A two-dimensional donor in a disc with a magnetic field and a Neumann wall: Temple and Lehmann bounds

In effective atomic units, H = ½(−i∇ + A)² − 1/r acts in the 2D continuum region r < 8, with ∂ψ/∂r = 0 at r = 8. The vector potential A_φ = 0.025r describes a uniform field B = 0.05. States go as e^(imφ). Enclose E, the second level with m = 1. Levels are counted within that sector.

Bounds, including intermediate ones, are rounded outwards (lower ones down, upper ones up). Gaps and percentages come from the printed numbers.

If E < ρ ≤ E₃, the third level, then (H − E)(H − ρ) ≥ 0. That gives Temple's E ≥ ⟨H⟩ − variance/(ρ − ⟨H⟩) whenever ⟨H⟩ < ρ. Here ½(m/r + A_φ)² = 0.5/r² + 0.025 + 0.0003125r². A polynomial with two nodes whose local energy Hψ/ψ is proved to exceed 0.233 shows that E₃ does too. Rounding down, take ρ = 0.23.

Put r = 8x and write the radial function as r f(x). On 0 < x < 1,
  Hf = [−25x f″ − 75f′ − (400 − 80x − 64x³)f]/(3200x).
The measure is x³ dx, and f needs f′(1) = −f(1). The first three basis functions are
  f₁ = 2 − x,  Hf₁ = −(29/128)/x + 7/40 − (1/40)x + (1/25)x² − (1/50)x³
  f₂ = 3x − 2x²,  Hf₂ = −(9/128)/x − 1/4 + (13/40)x − (1/20)x² + (3/50)x³ − (1/25)x⁴
  f₃ = 4x² − 3x³,  Hf₃ = −1/4 − (19/128)x + (19/40)x² − (3/40)x³ + (2/25)x⁴ − (3/50)x⁵
i, j | ⟨fᵢ, fⱼ⟩ | ⟨fᵢ, Hfⱼ⟩ | ⟨Hfᵢ, Hfⱼ⟩
1, 1 | 11/30 | −11647/268800 | ≈0.00719569739
1, 2 | 67/210 | −27337/806400 | ≈0.00535645108
2, 2 | 2/7 | −35923/1344000 | ≈0.00412464005
1, 3 | 47/168 | −55309/2016000 | ≈0.00423320244
2, 3 | 43/168 | −159193/7392000 | ≈0.00340882142
3, 3 | 7/30 | −502189/29568000 | ≈0.00300689542

The 2×2 secular equation ε² + 0.184766ε + 0.00300245 ≈ 0 has roots −0.16676 and −0.018004 (rounded up), so E ≤ −0.018004. Lehmann's vector, which maximizes the Temple bound, is near
  f = 5f₁ − 7f₂ = 10 − 26x + 14x²,
  Hf = −(41/64)/x + 21/8 − (12/5)x + (11/20)x² − (13/25)x³ + (7/25)x⁴,
with ⟨H⟩ = −20089/840000 ≈ −0.0239 and variance 0.007886. Subtracting 0.007886/0.2539 ≈ 0.0311 gives E ≥ −0.0550.
The 3×3 secular equation ε³ − 0.0345241ε² − 0.0550196ε − 0.00237513 ≈ 0 has roots −0.18959, −0.046321 and 0.27045 (rounded up), so E ≤ −0.046321. Lehmann's vector is near
  f = 3f₁ − 5f₂ + f₃ = 6 − 18x + 14x² − 3x³,
  Hf = −(21/64)/x + 61/40 − (1183/640)x + (169/200)x² − (87/200)x³ + (7/25)x⁴ − (3/50)x⁵,
with ⟨H⟩ ≈ −0.03311 and variance 0.005613. Subtracting 0.005613/0.2631 ≈ 0.02133 gives E ≥ −0.0545.

More polynomials close the gap, which is given relative to Δ = E₃ − E ≈ 0.284:
functions | Ritz upper | Temple with Ritz's vector | Lehmann lower | gap/Δ | seconds
2 | −0.018 | −0.064 | −0.055 | 0.13 | 0.003
3 | −0.0463 | −0.0613 | −0.0542 | 0.028 | 0.003
4 | −0.0505 | −0.0529 | −0.0522 | 0.0060 | 0.006
5 | −0.050811 | −0.050968 | −0.050889 | 2.7e-4 | 0.006
7 | −0.05082312 | −0.05082331 | −0.05082325 | 4.6e-7 | 0.01
9 | −0.050823134227 | −0.050823134298 | −0.050823134270 | 1.5e-10 | 0.02

At ρ = 0.23, raising the lower bound from −0.0542 to −0.050823134270 closes 43% of the 3-function gap.

Local-energy bounds on the lowest level at five values of m:
m | lower | upper
1 | −0.19722 | −0.19721
0 | −1.99989 | −1.99988
−1 | −0.24722 | −0.24721
−2 | −0.13682 | −0.13681
−3 | −0.08100 | −0.08099
So E lies above the lowest levels of m = 1, 0, −1, −2 and −3.